Moment hierarchy for the spin-1/2 anisotropic XY model on the ruby lattice with centred hexagons, J = (1, 1, 1), η = −0.5

Spins 1/2 with Pauli matrices X, Y, Z sit on the infinite ruby lattice with centred hexagons. Its 2D cell has seven sites (A, B1 to B6), and B5(0,1) is B5 shifted by (0,1) cells. Each cell's 18 bonds form three symmetry classes:
class 1, J₁ = 1: B1–B2, B1–B3, B2–B3, B4–B5, B4–B6, B5–B6 (making triangles)
class 2, J₂ = 1: B1–B4, B1–B5(0,1), B2–B4(1,0), B2–B6(0,1), B3–B5(1,0), B3–B6 (making hexagons)
class 3, J₃ = 1: A–B1, A–B2(−1,0), A–B3(−1,1), A–B4, A–B5(0,1), A–B6(−1,1) (spokes, making six-arm stars)
H = Σ J (XᵢXⱼ + η YᵢYⱼ) counts each bond once, with η = −0.5. Bound the ground-state energy per site, e.

Bounds and proved ranges are rounded outwards (lower ends down, upper ends up). Gaps and percentages come from the printed numbers.

Let x₁, x₂, x₃ be the means of ⟨XX⟩ over each class and y₁, y₂, y₃ those of ⟨YY⟩ over each class. Then e = (6/7)x₁ + (6/7)x₂ + (6/7)x₃ − (3/7)y₁ − (3/7)y₂ − (3/7)y₃. One bond splits into blocks with ZZ = −1 and 1, with levels −0.5, 0.5, −1.5, 1.5. Term by term, e ≥ −(18/7) × 1.5 > −3.8572.

Any state bounds e from above. These repeat a unit along the given cell vectors, perhaps with commuting or disjoint gates on top, so that interval arithmetic can evaluate them on the infinite lattice.
optimized unit | repeated by | e ≤
21 unentangled spins | (1,1) (1,−2) | −1.3391
21 spins with 54 commuting gates exp(−iθSᶻSᶻ), one a bond, in local axes | (1,1) (1,−2) | −1.5104
one 14-site cluster | (1,0) (1,−2) | −1.4707
one 14-site cluster joined by two 4-site and two 3-site gates | (1,0) (1,−2) | −1.5344

The matrix ⟨P†Q⟩ over any list of operators is positive semidefinite in every state. A ground state averaged over symmetries keeps its energy, so entries can be equated under translations and 12 point operations, and many vanish or coincide by spin symmetries and time reversal. Optimizing over the remaining entries, or moments, is a semidefinite program, whose dual certificate is verified in interval arithmetic. Lists are centred on A and B1, with 1 included, and reach is the sum of an operator's sites' distances from the centre, in bonds. For example, with A, B1, B4, B2(−1,0) as sites 0 to 3, the matrix's real part includes
P \ Q | X₀ | X₁ | X₂ | iZ₀Y₂ | iZ₀Y₃
X₀ | 1 | x₃ | x₃ | y₃ | y₃
X₁ | x₃ | 1 | x₂ | 0 | 0
X₂ | x₃ | x₂ | 1 | −⟨Z₀Z₂⟩ | 0
iZ₀Y₂ | y₃ | 0 | −⟨Z₀Z₂⟩ | 1 | y₂
iZ₀Y₃ | y₃ | 0 | 0 | y₂ | 1

rung | operators added (how many at each centre) | moments | e ≥ | relative gap to −1.5344 | seconds
1 | X, Y, Z to reach 1 (21+18); H's own bond strings to reach 1 (12+10) | 24 | −1.8836 | 23% | <0.1
2 | X, Y, Z to reach 2 (57+51); H's own bond strings to reach 2 (24+16) | 106 | −1.7890 | 17% | <0.1
3 | other Pauli strings on bonds to reach 2 (84+56) | 234 | −1.6547 | 7.8% | 0.2
4 | products of spins two steps apart to reach 2 (189+162) | 1257 | −1.6252 | 5.9% | 1
5 | three-spin products to reach 2 (405+270) | 1257 | −1.5923 | 3.8% | 1
6 | H's own bond strings to reach 4 (72+64); other Pauli strings on bonds to reach 4 (252+224) | 4275 | −1.5799 | 3.0% | 30
Three-spin products live on connected triples.

Starting from rung 5's −1.5923, each group of operators is either dropped or extended by one shell, and the extensions' gains were used to choose rung 6:
operators | e ≥ if dropped | next reach (how many) | moments | e ≥ if extended
X, Y, Z | −1.5923 | 3 (111+102) | 3153 | −1.5872
H's own bond strings | −1.5923 | 3 (48+46) | 1680 | −1.5897
other Pauli strings on bonds | −1.5947 | 3 (168+161) | 2356 | −1.5815
products of spins two steps apart | −1.6023 | not run | – | –
three-spin products | −1.6252 | not run | – | –
Dropping three-spin products costs most, 0.0329 or 57% of that rung's gap. Of the extensions that were run, that of other Pauli strings on bonds gains most, 0.0108 or 19% of that rung's gap. Adding other Pauli strings on bonds gained 0.1343 at first, but only 0.0024 of that is lost by dropping them now.

Rung 6 raises the −3.8572 found by hand to −1.5799, with a separate certificate that isn't printed. So −1.5799 ≤ e ≤ −1.5344, which is 0.1953 to 0.2408 below the unentangled state's −1.3391. Diagonalizing 14 sites with periods (1,0) (1,−2) gives an uncertified −1.5358. Minimizing and maximizing a mean under rung 5 and e ≤ −1.5344 bounds it too.
symmetry-averaged mean | rung 6, uncertified | best trial state | proved range
x₁ | −0.230 | −0.179 | −0.320 to −0.098
x₂ | −0.343 | −0.235 | −0.639 to −0.098
x₃ | −0.134 | −0.123 | not run
y₁ | 0.733 | 0.824 | not run
y₂ | 0.758 | 0.835 | not run
y₃ | 0.781 | 0.845 | 0.517 to 0.927
XX on A–B2 (2 steps) | 0.016 | not run | −0.155 to 0.191
XX on A–A(1,0) (3 steps) | −0.029 | not run | −0.401 to 0.651
XX on A–B1(0,1) (3 steps) | −0.021 | not run | −0.359 to 0.341
XX on A–B2(0,1) (4 steps) | 0.100 | not run | not run
XX on A–B1(1,0) (4 steps) | 0.059 | not run | not run

At other values of η, rung 5 and a state with commuting gates, its repeating unit and angles chosen afresh for each row, give these bounds, beside some of the rung's uncertified means:
η | e ≥ | e ≤ | relative gap | y₁ | y₂ | y₃ | XX on A–B2
−1.1 | −2.9636 | −2.9501 | 0.46% | 0.95 | 0.95 | 0.95 | 0.01
−0.9 | −2.4799 | −2.4580 | 0.89% | 0.92 | 0.93 | 0.93 | 0.01
−0.7 | −2.0150 | −1.9755 | 2.0% | 0.87 | 0.88 | 0.88 | 0.02
−0.3 | −1.2766 | −1.2097 | 5.5% | 0.39 | 0.46 | 0.50 | −0.06
−0.1 | −1.1512 | −1.1481 | 0.27% | 0.06 | 0.07 | 0.09 | −0.02
0.3 | −1.2064 | −1.1789 | 2.3% | −0.15 | −0.20 | −0.15 | −0.07